Two electrons in Li₂He₃¹⁰⁺, with neighbouring nuclei 0.4 bohr apart

Nuclei of charges 3, 3, 2, 2 and 2 are fixed at the two apices and then the waist of a triangular bipyramid with all edges 0.4 bohr. In atomic units and in the continuum, an electron has h = −∇²/2 − Σ Zₖ/rₖ. Bound the lowest level E of H = h₁ + h₂ + 1/r₁₂.

Final and intermediate bounds are rounded outwards (lower ones down, upper ones up). Gaps come from the printed bounds.

1. The united atom. Sharing the kinetic energy and the repulsion as 1/4, 1/4, 1/6, 1/6, 1/6 makes H an average of ions of charge 12. Their bare ground state has ⟨r₁₂⟩ = 35/192, so Bazley's projection gives E ≥ −144 + min(192/35, 54) = −4848/35 ≥ −138.52.

2. The two lowest levels e₁ and e₂ of h. With K = (κ² − ∇²)/2, each 1/rₖ is K/κ on e^(−κrₖ) and at most K/(2κ) on its K-orthogonal complement (Coulomb Sturmians). In K's inner product their normalized overlap is S = (1 + κd)e^(−κd) at distance d. So h's nth level is at least −κ²/2 if Σ Zₖ + λₙ ≤ 2κ, where λₙ is the nth largest eigenvalue of SₖₗZₗ.
At κ = 7.98, S is at most 0.1723 (d = 0.4) and 0.0339 (d = 0.4√(8/3)), and λ₁ is at most the largest row sum with the weights 1, 1, 0.82, 0.82, 0.82:
nuclei 1 and 2: 3 + 4.92·0.1723 + 3·0.0339 ≤ 3.950
nuclei 3, 4 and 5: 2 + (9.28·0.1723)/0.82 ≤ 3.950
As 12 + 3.950 ≤ 2·7.98, e₁ ≥ −7.98²/2 ≥ −31.85.
At κ = 7.44, S, rounded up by less than 0.001, is 0.203 and 0.046, and by interlacing λ₂ is at most the largest absolute row sum after subtracting 0.202 from every S:
nuclei 1 and 2: 3·0.798 + 6·0.001 + 3·0.157 = 2.871
nuclei 3, 4 and 5: 2·0.798 + 10·0.001 = 1.606
As 12 + 2.871 ≤ 2·7.44, e₂ ≥ −27.68. Without repulsion, E ≥ −2·31.85 = −63.7.

3. Projecting on the unknown orbital. With Δ = e₂ − e₁, the dipole sum rule limits each coordinate's variance in h's ground state to 1/(2Δ), so ⟨r₁₂⟩ ≤ √(3/Δ) for two electrons in it. Bazley's bound 2e₁ + min(√(Δ/3), Δ) rises with both levels, so their lower bounds may stand in.
E ≥ −2·31.85 + min(√(4.17/3), 4.17) ≥ −62.53.

4. A trial state. Put both electrons in (1 + s)e^(−s) at the centre of charge, with s = 6.2r. Its kinetic energy is (3/14)·6.2², its self-repulsion is (5373/12544)·6.2, and its potential is 6.2·v(s), with v = 1/s − (1/s + 19/14 + 5s/7 + s²/7)e^(−2s).
Charge 6 at distance 0.4√(1/3): s ≤ 1.4319 and v ≥ 0.50604.
Charge 6 at distance 0.4√(2/3): s ≤ 2.0250 and v ≥ 0.42617.
So E ≤ (3/7)·6.2² − 12.4·(6·0.50604 + 6·0.42617) + (5373/12544)·6.2 ≤ −50.22.

Result: −62.53 ≤ E ≤ −50.22. Relative to the trial state's total binding, 50.22, the gaps are 176% (united atom), 26.8% (no repulsion) and 24.5% (sum rule). A Gaussian basis gives e₁ ≈ −27.25 and e₂ ≈ −17.65 (uncertified), with which step 3 would give −52.71.

Second case. Nuclei of charges 3, 3, 2, 2 and 2 are fixed at the two apices and then the waist of a triangular bipyramid with all edges 0.6 bohr.

1. The united atom. As in the last case.

2. The two lowest levels e₁ and e₂ of h.
At κ = 7.59, S is at most 0.0585 (d = 0.6) and 0.0050 (d = 0.6√(8/3)), and λ₁ is at most the largest row sum with the weights 1, 1, 0.38, 0.38, 0.38:
nuclei 1 and 2: 3 + 2.28·0.0585 + 3·0.0050 ≤ 3.149
nuclei 3, 4 and 5: 2 + (7.52·0.0585)/0.38 ≤ 3.158
As 12 + 3.158 ≤ 2·7.59, e₁ ≥ −7.59²/2 ≥ −28.81.
At κ = 7.50, S, rounded up by less than 0.001, is 0.062 and 0.006, and by interlacing λ₂ is at most the largest absolute row sum after subtracting 0.061 from every S:
nuclei 1 and 2: 3·0.939 + 6·0.001 + 3·0.056 = 2.991
nuclei 3, 4 and 5: 2·0.939 + 10·0.001 = 1.888
As 12 + 2.991 ≤ 2·7.50, e₂ ≥ −28.13. Without repulsion, E ≥ −2·28.81 = −57.62.

3. Projecting on the unknown orbital.
E ≥ −2·28.81 + min(√(0.68/3), 0.68) ≥ −57.15.

4. A trial state. Put both electrons in (1 + s)e^(−s) at the centre of charge, with s = 4.7r. Its kinetic energy is (3/14)·4.7², its self-repulsion is (5373/12544)·4.7, and its potential is 4.7·v(s), with v = 1/s − (1/s + 19/14 + 5s/7 + s²/7)e^(−2s).
Charge 6 at distance 0.6√(1/3): s ≤ 1.6282 and v ≥ 0.47882.
Charge 6 at distance 0.6√(2/3): s ≤ 2.3026 and v ≥ 0.39235.
So E ≤ (3/7)·4.7² − 9.4·(6·0.47882 + 6·0.39235) + (5373/12544)·4.7 ≤ −37.65.

Result: −57.15 ≤ E ≤ −37.65. Relative to the trial state's total binding, 37.65, the gaps are 268% (united atom), 53.0% (no repulsion) and 51.8% (sum rule). A Gaussian basis gives e₁ ≈ −20.65 and e₂ ≈ −15.48 (uncertified), with which step 3 would give −39.99.